A sum of squares for free fermions on a strip of four triangles

The c are fermion operators, and n = c†c. There are N particles. Enclose the lowest eigenvalue E₀ of
  (a) H = −2n₂ − n₃ − n₄ − 2n₅ − (3c†₁c₂ − c†₁c₃ + 3c†₂c₃ − c†₂c₄ + 3c†₃c₄ − c†₃c₅ + 3c†₄c₅ − c†₄c₆ + 3c†₅c₆ + h.c.); N = 3
  (b) H = −n₂ − n₅ − (c†₁c₂ + c†₁c₃ + c†₂c₃ + c†₂c₄ + c†₃c₄ + c†₃c₅ + c†₄c₅ + c†₄c₆ + c†₅c₆ + h.c.); N = 4

Bounds are rounded outwards (lower ones down, upper ones up). Unless stated otherwise, percentages come from the rounded numbers as printed.

(a) The aim is to write the energy as a constant plus squares A†A, whose means cannot be negative. H is unchanged by complex conjugation and the site permutation (1 6)(2 5)(3 4). Average the ground state over the group that these generate, and write ≃ between operators that then have equal means. Then H ≃ −4n₂ − 2n₃ − 12c†₁c₂ + 4c†₁c₃ − 12c†₂c₃ + 4c†₂c₄ − 6c†₃c₄. Take
  A₁ = 2c₁ − 3c₃ + 4c₅ − 7c₆
    A₁†A₁ = 4n₁ + 9n₃ + 16n₅ + 49n₆ − (6c†₁c₃ − 8c†₁c₅ + 14c†₁c₆ + 12c†₃c₅ − 21c†₃c₆ + 28c†₅c₆ + h.c.) ≃ 53n₁ + 16n₂ + 9n₃ − 56c†₁c₂ − 12c†₁c₃ + 42c†₁c₄ + 16c†₁c₅ − 28c†₁c₆ − 24c†₂c₄
  A₂ = 7c₁ − 8c₂ + 8c₃ − 5c₄ + c₅ + 2c₆
    A₂†A₂ = 49n₁ + 64n₂ + 64n₃ + 25n₄ + n₅ + 4n₆ − (56c†₁c₂ − 56c†₁c₃ + 35c†₁c₄ − 7c†₁c₅ − 14c†₁c₆ + 64c†₂c₃ − 40c†₂c₄ + 8c†₂c₅ + 16c†₂c₆ + 40c†₃c₄ − 8c†₃c₅ − 16c†₃c₆ + 5c†₄c₅ + 10c†₄c₆ − 2c†₅c₆ + h.c.) ≃ 53n₁ + 65n₂ + 89n₃ − 108c†₁c₂ + 92c†₁c₃ − 38c†₁c₄ − 18c†₁c₅ + 28c†₁c₆ − 138c†₂c₃ + 96c†₂c₄ − 16c†₂c₅ − 80c†₃c₄
  A₃ = 3c†₁ + 11c†₂ + 8c†₃ + 3c†₄ − 2c†₅
    A₃†A₃ = 207 − 9n₁ − 121n₂ − 64n₃ − 9n₄ − 4n₅ − (33c†₁c₂ + 24c†₁c₃ + 9c†₁c₄ − 6c†₁c₅ + 88c†₂c₃ + 33c†₂c₄ − 22c†₂c₅ + 24c†₃c₄ − 16c†₃c₅ − 6c†₄c₅ + h.c.) ≃ 207 − 9n₁ − 125n₂ − 73n₃ − 66c†₁c₂ − 48c†₁c₃ − 18c†₁c₄ + 12c†₁c₅ − 164c†₂c₃ − 34c†₂c₄ + 44c†₂c₅ − 48c†₃c₄
  (Σn − 3) ≃ −3 + 2n₁ + 2n₂ + 2n₃, whose mean is 0
Let W = 3A₁†A₁ + 3A₂†A₂ + A₃†A₃ − 155(Σn − 3), and compare it with the energy term by term:
operator | coefficient in W | in 48H
c†₁c₂ | 3·(−56) + 3·(−108) − 66 = −558 | −576
c†₁c₃ | 3·(−12) + 3·92 − 48 = 192 | 192
c†₂c₃ | 3·(−138) − 164 = −578 | −576
c†₂c₄ | 3·(−24) + 3·96 − 34 = 182 | 192
c†₃c₄ | 3·(−80) − 48 = −288 | −288
n₂ | 3·16 + 3·65 − 125 − 155·2 = −192 | −192
n₃ | 3·9 + 3·89 − 73 − 155·2 = −89 | −96
n₁ | 3·53 + 3·53 − 9 − 155·2 = −1 | 0
c†₁c₅ | 3·16 + 3·(−18) + 12 = 6 | 0
c†₁c₆ | 3·(−28) + 3·28 = 0 | 0
c†₁c₄ | 3·42 + 3·(−38) − 18 = −6 | 0
c†₂c₅ | 3·(−16) + 44 = −4 | 0
1 | 207 − 155·(−3) = 672 | 0
So 48H ≃ W − 672 + n₁ − 7n₃ − 18c†₁c₂ + 6c†₁c₄ − 6c†₁c₅ + 2c†₂c₃ + 10c†₂c₄ + 4c†₂c₅. As ⟨W⟩ ≥ 0 and products of n's have means in [0, 1] and the other terms in [−½, ½], E₀ ≥ (−672 − 7 − 9 − 3 − 3 − 1 − 5 − 2)/48 = −117/8 = −14.625.

For an upper bound, fill the orthogonal orbitals (1, 2, 1, 0, 0, 0), (0, 0, 0, 1, 2, 1) and (−2, −1, 4, 4, −1, −2). Then γᵢⱼ = ⟨c†ᵢcⱼ⟩ is the sum of vᵢvⱼ/|v|² over the orbitals v, so γ₁₁ = γ₆₆ = 11/42, γ₂₂ = γ₅₅ = 29/42, γ₃₃ = γ₄₄ = 23/42, γ₁₂ = γ₃₄ = γ₅₆ = 8/21, γ₁₃ = γ₄₆ = −1/42, γ₂₃ = γ₄₅ = 5/21, γ₂₄ = γ₃₅ = −2/21. This gives −18·(8/21) + 4·(−1/42) − 12·(5/21) + 4·(−2/21) = −214/21 from the hopping and −4·(29/42) − 2·(23/42) = −27/7 from the site terms. So ⟨H⟩ = −295/21 ≤ −14.0476.

Hence −14.625 ≤ E₀ ≤ −14.0476, a gap of 5.7% of the energy that the trial state gains by hopping (10.190). Numerically (uncertified) E₀ ≈ −14.0953, so the lower bound has 92% of the slack. Of the unrounded lower bound's slack in the ground state, in shares rounded to add up, the squares in turn hold 12%, 2%, 16%, and the leftover terms 70%.

(b) Average as before. Then H ≃ −2n₂ − 4c†₁c₂ − 4c†₁c₃ − 4c†₂c₃ − 4c†₂c₄ − 2c†₃c₄. Take
  A₁ = 3c₁ − 3c₂ − 4c₃ + 4c₄ − 4c₆
    A₁†A₁ = 9n₁ + 9n₂ + 16n₃ + 16n₄ + 16n₆ − (9c†₁c₂ + 12c†₁c₃ − 12c†₁c₄ + 12c†₁c₆ − 12c†₂c₃ + 12c†₂c₄ − 12c†₂c₆ + 16c†₃c₄ − 16c†₃c₆ + 16c†₄c₆ + h.c.) ≃ 25n₁ + 9n₂ + 32n₃ − 18c†₁c₂ − 56c†₁c₃ + 56c†₁c₄ + 24c†₁c₅ − 24c†₁c₆ + 24c†₂c₃ − 24c†₂c₄ − 32c†₃c₄
  A₂ = 3c†₂ − c†₃ + 4c†₄ + 7c†₆
    A₂†A₂ = 75 − 9n₂ − n₃ − 16n₄ − 49n₆ + (3c†₂c₃ − 12c†₂c₄ − 21c†₂c₆ + 4c†₃c₄ + 7c†₃c₆ − 28c†₄c₆ + h.c.) ≃ 75 − 49n₁ − 9n₂ − 17n₃ − 56c†₁c₃ + 14c†₁c₄ − 42c†₁c₅ + 6c†₂c₃ − 24c†₂c₄ + 8c†₃c₄
  A₃ = c†₁ − 4c†₃ − 6c†₄ − 10c†₅ − 5c†₆
    A₃†A₃ = 178 − n₁ − 16n₃ − 36n₄ − 100n₅ − 25n₆ + (4c†₁c₃ + 6c†₁c₄ + 10c†₁c₅ + 5c†₁c₆ − 24c†₃c₄ − 40c†₃c₅ − 20c†₃c₆ − 60c†₄c₅ − 30c†₄c₆ − 50c†₅c₆ + h.c.) ≃ 178 − 26n₁ − 100n₂ − 52n₃ − 100c†₁c₂ − 52c†₁c₃ − 28c†₁c₄ + 20c†₁c₅ + 10c†₁c₆ − 120c†₂c₃ − 80c†₂c₄ − 48c†₃c₄
  (Σn − 4) ≃ −4 + 2n₁ + 2n₂ + 2n₃, whose mean is 0
Let W = A₁†A₁ + 2A₂†A₂ + 3A₃†A₃ + 79(Σn − 4):
operator | in W | in 80H
c†₁c₂ | −18 + 3·(−100) = −318 | −320
c†₁c₃ | −56 + 2·(−56) + 3·(−52) = −324 | −320
c†₂c₃ | 24 + 2·6 + 3·(−120) = −324 | −320
c†₂c₄ | −24 + 2·(−24) + 3·(−80) = −312 | −320
c†₃c₄ | −32 + 2·8 + 3·(−48) = −160 | −160
n₂ | 9 + 2·(−9) + 3·(−100) + 79·2 = −151 | −160
n₁ | 25 + 2·(−49) + 3·(−26) + 79·2 = 7 | 0
c†₁c₄ | 56 + 2·14 + 3·(−28) = 0 | 0
c†₁c₆ | −24 + 3·10 = 6 | 0
c†₁c₅ | 24 + 2·(−42) + 3·20 = 0 | 0
n₃ | 32 + 2·(−17) + 3·(−52) + 79·2 = 0 | 0
1 | 2·75 + 3·178 + 79·(−4) = 368 | 0
So 80H ≃ W − 368 − 7n₁ − 9n₂ − 2c†₁c₂ + 4c†₁c₃ − 6c†₁c₆ + 4c†₂c₃ − 8c†₂c₄. Thus E₀ ≥ (−368 − 7 − 9 − 1 − 2 − 3 − 2 − 4)/80 = −4.95.

For an upper bound, fill the orthogonal orbitals (1, −1, 1, 0, 2, 1), (0, 1, 0, 1, 0, 1), (1, 1, 1, 0, 0, −1) and (2, 0, −1, −1, −1, 1). Then γ₁₁ = 7/8, γ₂₂ = 17/24, γ₃₃ = 1/2, γ₄₄ = 11/24, γ₅₅ = 5/8, γ₆₆ = 5/6, γ₁₂ = γ₁₃ = γ₂₃ = γ₃₄ = γ₄₅ = γ₅₆ = 1/8, γ₂₄ = 1/3, γ₃₅ = 3/8, γ₄₆ = 5/24. This gives −12·(1/8) − 2·(1/3) − 2·(3/8) − 2·(5/24) = −10/3 from the hopping and −17/24 − 5/8 = −4/3 from the site terms. So ⟨H⟩ = −14/3 ≤ −4.6666.

Hence −4.95 ≤ E₀ ≤ −4.6666, a gap of 8.5% of the energy that the trial state gains by hopping (3.333). Numerically E₀ ≈ −4.7321, so the lower bound has 77% of the slack. The squares hold 20%, 3%, under 1%, and the leftover terms 77%.